Raising a lower bound one Pauli string at a time: one S–H σ bond and two lone pairs of the molecule [SH][K] with its K–S–H angle at 180°

The molecule HKS (SMILES [SH][K]), with its K–S–H angle set to 180°. It lies in the xy plane. Bond lengths in Å: S–H 1.32. We keep 6 electrons in 4 atom-centred combinations of RHF/def2-SVP orbitals, and freeze the other 30. They are 1 = sp(S→H), 2 = s(H), 3 = p(S), 4 = pz(S).

With 3 up and 3 down electrons there are 16 determinants, which fit in 4 qubits. Qubits 1 and 2 say which orbital has no up electron, as 00, 10, 01 or 11 for orbitals 1 to 4, and qubits 3 and 4 say which has no down electron. In Pauli strings, with rounded coefficients in millihartree and without its constant or any very small terms, H is defined as the average of this sum and its image under the exchange of qubits 1 ↔ 3 and 2 ↔ 4:
−349 X1 + 83 Z1 − 168 Z2 − 349 X1Z2 + 83 Z1Z2 + 10 X1X3 + 39 Z1Z3 − 13 X1Z4 − 57 Z1Z4 + 11 X2X4 + 59 Z2Z4 − 4 X1Z2X3 + 54 Z1Z2Z3 − 13 X1Z2Z4 + 19 Z1X2X4 − 57 Z1Z2Z4 + 11 X1X2X3X4 − 19 Y1Y2X3X4 + 10 X1Z2X3Z4 + 11 Y1Y2Y3Y4 + 11 Z1X2Z3X4 + 39 Z1Z2Z3Z4

E₀ is the lowest eigenvalue of this H. Its energy is linear in the moments, the expectation values of Pauli strings. As H is real, we can take the state to be real, so that strings with an odd number of Y's have moment zero. We also average the state over the exchange, so that a string and its image have the same moment. Minimizing ⟨H⟩ over all values of the moments that meet a chosen set of necessary conditions is a semidefinite program, and gives a lower bound (the moment or sum-of-squares hierarchy, or bootstrap).

The conditions that we impose are:
- Box bounds: every moment is within ±1.
- The square O†O has ⟨O†O⟩ ≥ 0 for every real combination O of the operators in a chosen basis, so that their moment matrix ⟨A†B⟩ is positive semidefinite. The basis can hold 1 and any string, times i if it has an odd number of Y's. Products follow from X² = Y² = Z² = 1, XY = iZ, YZ = iX and ZX = iY. A moment enters the program when it first appears in H or in a condition, so a larger basis can bring new unknowns. So we test a candidate on the known part of its matrix, leaving out the operators whose products with it are new moments.

This H is small enough to diagonalize, so we do that first. To make a trial state, we take the main kets of the exact lowest state, and optimize and round their amplitudes. This trial state, which we don't normalize, gives an upper bound. Its kets give the qubits in order, with Z = 1 on 0 and Z = −1 on 1.
ψ = 100|1000⟩ + 100|0010⟩ + 89|1010⟩ + 79|0000⟩ − 3|0101⟩ − 3|1111⟩
Its energy is U ≈ −830.900. By the gap we mean U minus the lower bound, and by a gain or loss a rise or fall of the lower bound. We also use E₀ to judge our progress and decide when to stop.

We start with these operators in the basis:
Basis: 1, X1, iY1, Z1, X2, iY2, Z2, X3, iY3, Z3, X4, iY4, Z4
The bound is then −1070.9.

At each step we look for single operators or small groups that would rule out the current minimizer, and shortlist them, mainly by cheap estimates that use ψ. We try each candidate by solving again, and keep the one that raises the bound most per operator. Those that we show or work through are picked afterwards: the winner, and a sample that favours large gains and violations. Choices are made before rounding, and ties or very near ties are broken arbitrarily. Gains, losses and computed bounds follow from the rounded gaps, so a very small gain or loss shows as zero. Moments, matrix entries, weights and other diagnostics are each rounded from unrounded values, so they can disagree in the last digits, or show as zero when small. Numbers are computed in floating point unless they are called proved. Proved bounds are rounded outwards, and the windows between them come from the printed numbers. By the minimizer we mean the optimal moments, taken near their analytic centre if they aren't unique.

The dual solution is a certificate: it writes ⟨H⟩ as the bound plus nonnegative terms, such as weighted squares. A term's slack is its value in ψ, so the slacks add up to the gap and show where the bound, or ψ, falls short. In a tight certificate, an operator's square can therefore have a large weight only if the operator nearly annihilates ψ. A certificate's split into squares isn't unique, so squares that we quote in different places can come from different splits.

Step 1. The gap is 240.0. We try 50 candidates, and show 9.
(a) The minimizer has ⟨Z1Z2Z4⟩ = 1 (−0.05 in ψ), ⟨Z1Z2Z3⟩ = −1 (−0.17 in ψ), ⟨X1Z2⟩ = 0.99 and ⟨Z1Z2⟩ = −0.15. For O = Z1Z2 − 0.6 iY1 + 0.5 Z3 − 0.5 Z4,
⟨O†O⟩ = 1.86 − 1.2⟨X1Z2⟩ + ⟨Z1Z2Z3⟩ − ⟨Z1Z2Z4⟩ − 0.5⟨Z1Z2⟩ = 1.86 − 1.19 − 1.00 − 1.00 + 0.08 = −1.25, against 0.58 in ψ.
Adding Z1Z2 would bring in the new moments ⟨Z1Z2X3⟩ and ⟨Z1Z2X4⟩, and constrain ⟨Z1Z2Z4⟩ and ⟨Z1Z2Z3⟩, whose box-bound terms have slack 60 + 45 = 105. It gains 115.4.
(b) The minimizer has ⟨X1Z2X3Z4⟩ = −1 (1.00 in ψ; coefficient 10 in ⟨H⟩, counting every term with this moment), ⟨X1⟩ = 0.97 and ⟨X1Z2Z4⟩ = 1. For O = X1 − X1X3 − Z2Z4,
⟨O†O⟩ = 3 − 2⟨X1⟩ − 2⟨X1Z2Z4⟩ + 2⟨X1Z2X3Z4⟩ = 3.00 − 1.94 − 2.00 − 2.00 = −2.94, against 1.1 in ψ.
Adding X1X3 and Z2Z4 would bring in the new moment ⟨X1X2X3⟩, and constrain ⟨Z1Z2Z4⟩ and ⟨X1Z2X3Z4⟩, whose box-bound terms have slack 60 + 20 = 80. They gain 84.7, and separately they gain 1.8 and 64.7.
Gains from other candidates: Z1Z4 → 106.9; Z2Z3 → 106.9; Z3Z4 → 115.4; iZ1Y2Z3 → 23.8; X1Z2Z4 → 83.6; iY1Z3Z4 → 51.1; Z2X3Z4 → 83.6.
We keep Z1Z2. To see why Z1Z2 and iY1 go together, note that Z1Z2|1010⟩ = iY1|0010⟩. These kets have amplitudes 89 and 100 in ψ, so they cancel in Z1Z2 − 0.89 iY1. Its square averages to 0.042 in ψ, against 1.0 for Z1Z2 alone. The new certificate has Z1Z2 in the square of iY1 − 0.53 Z1Z2 − 0.48 Z1 − 0.4 + …, with weight 316, and its cross terms with Z1Z2 supply −336 of the coefficient −349 of ⟨X1Z2⟩ in ⟨H⟩.

In tables, O combines the new operators, and perhaps some already in the basis, so that its square has a negative average at the minimizer.

Step 2. The gap is 124.6. We try 50 candidates, and show 7.
Terms with most slack, taking at most one from each block: 39(1 + ⟨Z1Z2Z3Z4⟩) has 32; 10(1 + ⟨X1Z2X3Z4⟩) has 20; 19(1 + ⟨Z1X2X4⟩) has 19.
The off-diagonal moments that lower the minimizer's energy most, relative to ψ, are ⟨X1Z2X3Z4⟩ = −1 (1.00 in ψ; coefficient 10 in ⟨H⟩), ⟨Z1X2X4⟩ = −1 (0.00 in ψ; coefficient 19 in ⟨H⟩), ⟨Y1Y2X3X4⟩ = 1 (0.00 in ψ; coefficient −19 in ⟨H⟩) and ⟨X1X2X3X4⟩ = −1 (−0.03 in ψ; coefficient 11 in ⟨H⟩).
The minimizer has ⟨Z1Z2Z3Z4⟩ = −1 (−0.17 in ψ) and ⟨X1Z2⟩ = 0.99. For O = Z1Z2 − 0.7 iY1 + 0.7 Z3Z4,
⟨O†O⟩ = 1.98 − 1.4⟨X1Z2⟩ + 1.4⟨Z1Z2Z3Z4⟩ = 1.98 − 1.39 − 1.40 = −0.81, against 0.37 in ψ.
Adding Z3Z4 would constrain ⟨Z1Z2Z3Z4⟩, whose box-bound term has slack 32. It gains 32.7.
Other candidates:
add | O | ⟨O†O⟩ | in ψ | gain
X1Z2, X1Z2Z3Z4, Z1X2X3X4 | Z1X2X3X4 + 0.9 iY1 − 0.9 X1Z2Z3Z4 − 0.5 X1Z2 | −3.5 | 2.4 | 117.9
X1X2Y3Y4 | X1X2Y3Y4 − 0.7 Z1Z2 − 0.7 | −0.88 | 1.9 | 28.2
X1X2Z3X4 | X1X2Z3X4 + 0.6 X1 − 0.6 iY1 + 0.6 iY3 | −1.7 | 1.9 | 31.2
X1Z2X3Z4 | Z2 − X1Z2X3Z4 − 1 | −3.0 | 1.0 | 20.2
X1Z2Z3Z4 | iY3 − Z3 + X1Z2Z3Z4 | −3.0 | 1.1 | 53.0
Z1Z2X3Z4 | iY1 − Z1 + Z1Z2X3Z4 | −3.0 | 1.1 | 52.9
We keep X1Z2Z3Z4.

Step 3. The gap is 71.6. We try 50 candidates, and show 8.
Terms with most slack: 19(1 + ⟨Z1X2X4⟩) has 19; 19(1 − ⟨Y1Y2X3X4⟩) has 19; 11(1 + ⟨X1X2X3X4⟩) has 11.
(a) The minimizer has ⟨Z1X2X4⟩ = −1 (0.00 in ψ; coefficient 19 in ⟨H⟩), ⟨X1X2X3X4⟩ = −1 (−0.03 in ψ; coefficient 11 in ⟨H⟩), ⟨Z1X2Z3X4⟩ = −1 (−0.03 in ψ; coefficient 11 in ⟨H⟩), ⟨Z1⟩ = −0.05 and ⟨Y1Y3⟩ = 0.19. For O = Z1X2X3X4 + 0.6 iY1 + 0.6 X3 − 0.6 iY3,
⟨O†O⟩ = 2.08 + 1.2⟨X1X2X3X4⟩ + 1.2⟨Z1X2X4⟩ + 1.2⟨Z1X2Z3X4⟩ − 0.72⟨Y1Y3⟩ + 0.72⟨Z1⟩ = 2.08 − 1.20 − 1.20 − 1.20 − 0.14 − 0.04 = −1.70, against 1.9 in ψ.
Adding Z1X2X3X4 would bring in 4 new moments, and constrain ⟨Z1X2X4⟩, ⟨X1X2X3X4⟩, ⟨Y1Y2Y3Y4⟩ and ⟨Z1X2Z3X4⟩, whose box-bound terms have slack 19 + 11 + 11 + 11 = 52. It gains 45.6.
(b) The minimizer has ⟨Z1Z3⟩ = −0.18. For O = Z1X2Z3X4 + 0.8 Z1 + 0.8 Z3,
⟨O†O⟩ = 2.28 + 3.2⟨Z1X2X4⟩ + 1.28⟨Z1Z3⟩ = 2.28 − 3.20 − 0.23 = −1.15, against 2.1 in ψ.
Adding Z1X2Z3X4 would bring in the new moments ⟨Z1X2Z3⟩, ⟨X1X2Z3X4⟩ and ⟨Z1X2Z3Z4⟩, and constrain ⟨Z1X2X4⟩ and ⟨Z1X2Z3X4⟩, whose box-bound terms have slack 19 + 11 = 30. It gains 27.2.
Gains from other candidates: iX1X2Y4 and X2X3X4 → 48.4; iY1Y2Y4 → 17.3; iX2Y3X4 → 15.6; iY1X2Y3Y4 → 25.3; iY1X2Z3X4 → 27.1; iY1Y2Y3X4 → 16.7.
We keep Z1X2X3X4.

Step 4. The gap is 25.99. We try 50 candidates, and show 11.
(a) The minimizer has ⟨Y1Y2X3X4⟩ = 1 (0.00 in ψ; coefficient −19 in ⟨H⟩) and ⟨Z2⟩ = 0.98. For O = Z2 + X1X2Y3Y4 − 1.4,
⟨O†O⟩ = 3.96 − 2.8⟨Z2⟩ − 2.8⟨Y1Y2X3X4⟩ = 3.96 − 2.74 − 2.80 = −1.58, against 1.2 in ψ.
Adding X1X2Y3Y4 would bring in 4 new moments, and constrain ⟨Y1Y2X3X4⟩, whose box-bound term has slack 19.0. It gains 20.12.
(b) The minimizer has ⟨X1⟩ = 0.98, ⟨X1Z4⟩ = 0.94 and ⟨Z1X2X4⟩ = −0.16. For O = Z2 + iY1X2X3X4 − 0.7 Z1X2X3X4 − 0.6 X3,
⟨O†O⟩ = 2.85 − 2⟨Y1Y2X3X4⟩ − 1.2⟨X1Z4⟩ − 1.4⟨X1⟩ + 0.84⟨Z1X2X4⟩ = 2.85 − 2.00 − 1.13 − 1.37 − 0.13 = −1.78, against 0.30 in ψ.
Adding iY1X2X3X4 would bring in the new moments ⟨X1Y2Y3X4⟩ and ⟨Y1X2Y3X4⟩, and constrain ⟨Y1Y2X3X4⟩, whose box-bound term has slack 19.0. It gains 22.90.
Gains from other candidates: X1Z2 → 19.34; Y1Y2X4 → 20.19; X1Y3Y4 → 16.58; iY2X3X4 → 18.82; iX1X2Y3Z4 → 16.58; iX1Y2X3X4 → 16.65; Y1Y2Y3Y4 → 20.34; iZ1Y2X3X4 → 22.56; Z1Z2X3Z4 → 3.30.
We keep iY1X2X3X4. Note that iY1X2X3X4|1010⟩ = Z1X2X3X4|0010⟩. These kets have amplitudes 89 and 100 in ψ, so they cancel in iY1X2X3X4 − 0.89 Z1X2X3X4. Its square averages to 0.042 in ψ, against 1.0 for iY1X2X3X4 alone. The new certificate has iY1X2X3X4 in the square of Z1X2X3X4 − 0.97 iY1X2X3X4 − 0.67 Z2 + 0.61 X3 + …, with weight 15, and its cross terms with iY1X2X3X4 supply all of the coefficient −19 of ⟨Y1Y2X3X4⟩ in ⟨H⟩.

If a square averages to −v at the minimizer, forcing it up to zero should raise the bound by about kv²/2, where k is its stiffness. A new operator often gains more than that, since it allows other squares too. One extra solve gives the stiffness of every square: 1/k = gᵀ(∇²Φ)⁻¹g, where g is the gradient of that average with respect to the independent moments, and Φ = −μ Σ log det is the interior-point solver's barrier, summed over the blocks and scalar inequalities, at the central path's point with μ = gap/200. These estimates can be a poor guide, so we leave them out at steps where box bounds account for much of the gap, and out of a step's table, or its set of worked examples, if that has an estimate far above the gap.

Step 5. The gap is 3.09. We try 50 candidates, and show 11.
(a) The minimizer has ⟨X2X4⟩ = −0.20 (−0.03 in ψ; coefficient 11 in ⟨H⟩), ⟨Z2Z4⟩ = 0.92 (1.00 in ψ) and ⟨Z2⟩ = 0.980. For O = Z2 + Z4 − 0.4 X2X4 − 2,
⟨O†O⟩ = 6.16 + 2⟨Z2Z4⟩ − 8⟨Z2⟩ + 1.6⟨X2X4⟩ = 6.160 + 1.840 − 7.840 − 0.320 = −0.160, against 0.12 in ψ.
Adding X2X4 would bring in the new moment ⟨X1Y2Z3Y4⟩, and give the enlarged matrix the lowest eigenvalue −0.028, whose eigenvector's square has stiffness 2000, which suggests a gain of 0.78. It gains 1.60.
(b) The minimizer has ⟨X1Z2X3⟩ = 1. For O = iZ1Y2X4 + iY1X2X3X4 + 0.2 Z1Z2,
⟨O†O⟩ = 2.04 − 2⟨X1Z2X3⟩ + 0.4⟨X2X4⟩ = 2.040 − 2.000 − 0.080 = −0.040, against 0.036 in ψ.
Adding iZ1Y2X4 would bring in the new moments ⟨Y1Y2X4⟩, ⟨Z1Y2Y4⟩ and ⟨Y1X2Z3Y4⟩, and give eigenvalue −0.10 and stiffness 270, so we expect 1.4. It gains 1.49.
Gains from other candidates: X1Z2 → 0.57; iY1X3 → 1.56; Z1X3 → 1.46; iY2X4 → 1.55; X1X2X3 → 0.84; X1Z2X4 → 0.82; iZ1X2Y4 → 1.14; iX2Y3X4 → 1.11; Y1Y2Y3Y4 → 0.71.
We keep X2X4.

Step 6. The gap is 1.490. We try 50 candidates, and show 13.
Terms with most slack: the square of iY1 − 0.99 Z1Z2 + 0.43 Z1X2X3X4 − 0.88 + … with weight 37 has 0.88.
(a) The minimizer has ⟨X1Y2Z3Y4⟩ = 0.088 (0.00 in ψ; coefficient 0 in ⟨H⟩), ⟨X1Z2Z4⟩ = 0.973 and ⟨Z1X2X4⟩ = −0.001. For O = Z3 − X2X4 − X1Y2Y4 − X1Z2Z3Z4,
⟨O†O⟩ = 4 − 4⟨Z1X2X4⟩ − 4⟨X1Y2Z3Y4⟩ − 4⟨X1Z2Z4⟩ = 4.00 + 0.00 − 0.35 − 3.89 = −0.24, against 0.061 in ψ.
Adding X1Y2Y4 would bring in 4 new moments, and give eigenvalue −0.070 and stiffness 12, so we expect 0.029. It gains 0.039. The new minimizer satisfies this square mainly by moving ⟨X1Y2Z3Y4⟩ from 0.088 to 0.008.
(b) The minimizer has ⟨X1X3⟩ = 0.921 (1.00 in ψ; coefficient 10 in ⟨H⟩), ⟨Z2⟩ = 0.993 and ⟨X1Z2X3⟩ = 1. For O = iY2Z4 − 0.5 iY2 − 0.5 iX1Y2X3,
⟨O†O⟩ = 1.5 − ⟨Z2⟩ − ⟨X1Z2X3⟩ + 0.5⟨X1X3⟩ = 1.500 − 0.993 − 1.000 + 0.461 = −0.032, against 0.0036 in ψ.
Adding iY2Z4 and iX1Y2X3 would bring in 9 new moments, and give eigenvalue −0.046 and stiffness 680, so we expect 0.72. They gain 0.269, and separately they gain 0.000 and 0.163.
Gains from other candidates: iY1Z2 → 0.390; iX1Y3 → 0.891; X1Z3 → 0.836; iY1Z3 → 0.712; iZ1Y3 → 0.748; Z1Z3Z4 → 0.494; Y2Y3X4 → 0.335; iZ1X2X3Y4 → 0.315; iZ1Y2X3X4 → 0.369; Z1Y2X3Y4 → 0.064; Z1Z2Z3Z4 → 0.787.
We keep iX1Y3. Note that iX1Y3|1010⟩ = iY3|0010⟩. These kets have amplitudes 89 and 100 in ψ, so they cancel in iX1Y3 − 0.89 iY3. Its square averages to 0.042 in ψ, against 1.0 for iX1Y3 alone. The new certificate has iX1Y3 in the square of iY3 − 0.63 iX1Y3 − 0.39 Z3 + 0.39 + …, with weight 106, and its cross terms with iX1Y3 supply −134 of the coefficient −349 of ⟨X1⟩ in ⟨H⟩.

Step 7. The gap is 0.599. We try 51 candidates, and show 7.
Off the diagonal, the energy is lowered most by ⟨Y1Y2Y3Y4⟩ = −0.08 (−0.03 in ψ; coefficient 11 in ⟨H⟩), ⟨Y1Y2X3X4⟩ = 0.016 (−0.002 in ψ; coefficient −19 in ⟨H⟩) and ⟨Z1X2Z3X4⟩ = −0.056 (−0.029 in ψ; coefficient 11 in ⟨H⟩).
add | lowest eigenvector of the enlarged matrix | eigenvalue −v | eigenvector's square in ψ | k | kv²/2 | gain
X2Y3Y4 | 0.6 Z1X2X3X4 − 0.6 iY1X2X3X4 − 0.3 Z2 − 0.1 X2Y3Y4 + … | −0.0090 | 0.00072 | 13000 | 0.53 | 0.294
X2Z3X4 | 0.6 iY1X2X3X4 − 0.5 Z1X2X3X4 − 0.3 Z4 + 0.1 X2Z3X4 + … | −0.0091 | 0.00066 | 6400 | 0.26 | 0.218
X1X2Z3X4 | 0.6 Z1X2X3X4 − 0.6 iY1X2X3X4 − 0.3 Z2 − 0.1 X1X2Z3X4 + … | −0.011 | 0.0011 | 5400 | 0.33 | 0.346
iY1Y2X3Y4 | 0.5 X1 + 0.5 iY1Y2X3Y4 + 0.4 iY1X2X3X4 − 0.3 Z4 + … | −0.037 | 0.0028 | 35 | 0.024 | 0.190
Y1Y2Y3Y4 | 0.5 Z4 − 0.3 Z1Z2 − 0.06 Y1Y2Y3Y4 − 0.7 + … | −0.0031 | 0.0027 | 23000 | 0.11 | 0.144
iZ1X2X3Y4 | 0.6 Z2 + 0.6 iZ1X2X3Y4 + 0.3 Z1X2X3X4 + 0.3 iY1X2X3X4 + … | −0.042 | 0.0031 | 24 | 0.021 | 0.122
Z1Y2X3Y4 | 0.5 Z1Y2X3Y4 + 0.4 Z1X2X3X4 + 0.3 Z2 − 0.6 + … | −0.034 | 0.0016 | 27 | 0.016 | 0.025
We keep X1X2Z3X4.

Step 8. The gap is 0.253. We try 50 candidates, and show 10.
Terms with most slack: the square of iY1 + 0.8 Z2 − 0.79 Z1Z2 − 1.13 + … with weight 63 has 0.14.
(a) The minimizer has ⟨X1Z2X3⟩ = 1 and ⟨X1Z2Z3⟩ = −0.062. For O = Y1Z2Y3 + Z1Z2Z3Z4 + 0.06 X1Z2Z3Z4,
⟨O†O⟩ = 2.0036 − 2⟨X1Z2X3⟩ + 0.12⟨X1Z2Z3⟩ = 2.0036 − 2.0000 − 0.0074 = −0.0038, against 0.0045 in ψ.
Adding Y1Z2Y3 and Z1Z2Z3Z4 would bring in 5 new moments, and give eigenvalue −0.0046 and stiffness 9400, so we expect 0.10. They gain 0.123, and separately they gain 0.021 and 0.036.
(b) The minimizer has ⟨Y1Y2Z3X4⟩ = −0.056 (−0.035 in ψ; coefficient 0 in ⟨H⟩), ⟨Z2⟩ = 0.99796 and ⟨Z2Z4⟩ = 0.9962. For O = Z2 + Z4 − 0.1 Z1X2Y3Y4 − 2,
⟨O†O⟩ = 6.01 + 2⟨Z2Z4⟩ − 8⟨Z2⟩ + 0.4⟨Y1Y2Z3X4⟩ = 6.0100 + 1.9924 − 7.9837 − 0.0224 = −0.0037, against 0.0044 in ψ.
Adding Z1X2Y3Y4 would bring in 4 new moments, and give eigenvalue −0.0018 and stiffness 87000, so we expect 0.14. It gains 0.218.
Gains from other candidates: iZ2Y3 → 0.062; X1Y2Y4 → 0.019; Z1Y2Y4, iX1X2Z3Y4 and iX1Y2Y3Y4 → 0.052; X1Z3Z4 → 0.077; X1Y2X3Y4 → 0.016; Y1X2Y3X4 → 0.222; iY1X2Y3Y4 → 0.219; Y1Y2Z3X4 → 0.220.
We keep Y1X2Y3X4.

With 8 operators added, the bound is −830.931 and the gap is 0.031. We stop here, because little is left to gain in this way.

Putting every allowed operator into the basis would leave a gap of 0.007.

To see which of the first 7 choices still matter, we take each out of the final basis in turn:
operators | gain when added | loss if removed now
Z1Z2 | 115.4 | 81.4
X1Z2Z3Z4 | 53.0 | 64.1
Z1X2X3X4 | 45.6 | 12.32
iY1X2X3X4 | 22.90 | 23.41
X2X4 | 1.60 | 0.685
iX1Y3 | 0.891 | 0.619
X1X2Z3X4 | 0.346 | 0.283

A cheaper search takes the candidate with the highest score per operator at each step, without trying the others. Let −v be the lowest eigenvalue that the candidate's block would have at the minimizer, and s the average in ψ of that eigenvector's square. From the same start, each score picks up to 8 operators, and stops sooner if it finds no candidate that fits. These are its picks, and the gap after each:
By the violation v: X1Z2Z4 → 156.4; Z1X2X3X4 → 124.0; X1Z2Z3Z4 → 78.4; iY1Z3Z4 → 19.67; X1Z2 → 6.67; X1X2X3X4 → 3.54; X1Y2Y4 → 1.136; Y1Y2X4 → 0.243.
By the relative violation v/(v + s): X1Z4 → 237.8; iZ2Y3Z4 → 174.4; Z1Z2 → 124.1; Z2Z3Z4 → 91.0; iZ1Z2Y3 → 90.6; iY1Z2Z3 → 90.6; X1Z2Z4 → 70.6; X1X2X3 → 60.2.
By their product v²/(v + s): X1Z2Z4 → 156.4; Z1X2X3X4 → 124.0; iY1Y2X3Y4 → 93.3; Z1Z2Z3Z4 → 10.80; Z1Z2X3Z4 → 4.24; Z1Y2X3Y4 → 3.49; Y1X2Y4 → 2.873; Z1Z3Z4 → 1.939.
The search above left 0.031 after 8 operators.

The sum-of-squares certificate for the conditions that we chose, rounded to rational numbers and verified in exact arithmetic, proves E₀ ≥ −830.931. These are some of its main squares:
weight | operator | slack
216 | iY1 − 0.77 Z1Z2 − 0.24 Z1 − 0.46 + … | 0.006
69 | iY3 − 0.89 iX1Y3 − 0.26 Z2 + 0.24 X1 + … | 0.003
52 | Z1X2X3X4 − 0.98 iY1X2X3X4 − 0.18 X1X2Z3X4 + 0.14 X3 + … | 0.001
20 | Z4 + 0.85 Z2 − 0.34 Z1 − 1.76 + … | 0.002
7.8 | iX1Y3 − 0.82 Z3 + 0.82 Z1Z2 − 0.77 Z1 + … | 0.0003
1.1 | X2 + X4 + 0.97 iY2 + 0.97 iY4 | 0.003
Note that iY1|1010⟩ = Z1Z2|0010⟩. These kets have amplitudes 89 and 100 in ψ, so they cancel in iY1 − 0.89 Z1Z2. Its square averages to 0.042 in ψ, against 1.0 for iY1 alone.

With the trial state, we have proved −830.931 ≤ E₀ ≤ −830.900, a window of 0.031. Our earlier diagonalization gave E₀ ≈ −830.907, so the lower bound is off by 0.024 and the upper by 0.007.